Anticommutation bounds for Ising bonds with mixed axes in a field on a strip of 8 edge-sharing triangles

With Pauli matrices X, Y, Z on 10 sites, H is the sum of
−XᵢXⱼ on i–j = 2–4, 4–5, 6–7, 7–9
−ZᵢZⱼ on i–j = 1–3, 2–3, 3–4, 3–5, 4–6, 5–6, 5–7, 6–8, 7–8, 8–9, 8–10
−2YᵢYⱼ on i–j = 1–2, 9–10
−Zᵢ on every site
Bound its lowest eigenvalue E₀.

Bounds, including those on the stars' eigenvalues, are rounded outwards (lower ones down, upper ones up). Percentages come from the printed bounds.

The 27 terms alone give E₀ ≥ −25×1 − 2×2 = −29. If strings P anticommute in pairs, (Σ cP)² = Σ c². Split H into such groups, and add up their minima:
  −X₂X₄ − 2Y₁Y₂ − Z₂ ≥ −√6
  −X₄X₅ − Z₃Z₅ ≥ −√2
  −X₆X₇ − Z₆Z₈ ≥ −√2
  −X₇X₉ − 2Y₉Y₁₀ − Z₉ ≥ −√6
  the 17 terms left, one by one, ≥ −17
So E₀ ≥ −2×√6 − 2×√2 − 17×1 ≥ −24.728.

Halving some terms between two groups does better:
  −0.5X₂X₄ − Z₂Z₃ − Y₁Y₂ ≥ −1.5
  −0.5X₂X₄ − Y₁Y₂ − Z₂ ≥ −1.5
  −0.5X₄X₅ − Z₃Z₅ ≥ −√1.25
  −0.5X₄X₅ − Z₅Z₆ ≥ −√1.25
  −0.5X₆X₇ − Z₇Z₈ ≥ −√1.25
  −0.5X₆X₇ − Z₇ ≥ −√1.25
  −0.5X₇X₉ − Z₈Z₉ − Y₉Y₁₀ ≥ −1.5
  −0.5X₇X₉ − Y₉Y₁₀ − Z₉ ≥ −1.5
  the 13 terms left, one by one, ≥ −13
So E₀ ≥ −4×1.5 − 4×√1.25 − 13×1 ≥ −23.473.

Or split H into stars, each with the field on a site and half of each of its bonds. Their lowest eigenvalues are at least −1.803 for {1,10}, −1.871 for {2,9}, −3 for {3,8}, −2.237 for {4,7} and −2.55 for {5,6}, so E₀ ≥ −22.922.

From above, take a stabilizer state with Z₁ = Z₂ = Z₃ = Z₄ = Z₅ = Z₆ = Z₇ = Z₈ = Z₉ = Z₁₀ = +1. Then Z₁Z₃ = Z₁·Z₃ = +1, Z₂Z₃ = Z₂·Z₃ = +1, Z₃Z₄ = Z₃·Z₄ = +1, Z₃Z₅ = Z₃·Z₅ = +1, Z₄Z₆ = Z₄·Z₆ = +1, Z₅Z₆ = Z₅·Z₆ = +1, Z₅Z₇ = Z₅·Z₇ = +1, Z₆Z₈ = Z₆·Z₈ = +1, Z₇Z₈ = Z₇·Z₈ = +1, Z₈Z₉ = Z₈·Z₉ = +1 and Z₈Z₁₀ = Z₈·Z₁₀ = +1. The other 6 terms average 0, as each anticommutes with one of these (X₂X₄ with Z₂, X₄X₅ with Z₄, X₆X₇ with Z₆, X₇X₉ with Z₇, Y₁Y₂ with Z₁, Y₉Y₁₀ with Z₉). So E₀ ≤ −21×1 = −21.

Diagonalization certifies −22.26920 ≤ E₀ ≤ −22.26919. Relative to that upper bound, the groups are 5.4% off, the stars 2.9% and the stabilizer state 5.7%. A moment bound minimizes ⟨H⟩ requiring only ⟨O†O⟩ ≥ 0, for O in the span of 1 and:
  the 30 single Paulis (42 moments after symmetry): E₀ ≥ −23.255, 4.4% off
  the 27 terms, knowing only which anticommute (Lovász): E₀ ≥ −22.453, 0.83% off
  the terms, with their true products (141 moments): E₀ ≥ −22.390, 0.54% off
  + all strings on a site or bond (388 moments, 0.2 s): E₀ ≥ −22.26920, <0.001% off
  + products of touching terms (621 moments, 0.6 s): E₀ ≥ −22.26920, <0.001% off
  + products of any two terms (2102 moments, 14 s): E₀ ≥ −22.26920, <0.001% off

Uncertified means of each type of term:
term | Lovász | last relaxation | a ground state
XX | 0.250 | 0.163 | 0.163
ZZ | 0.936 | 0.944 | 0.944
YY | 0.440 | 0.439 | 0.439
Z | 0.939 | 0.948 | 0.948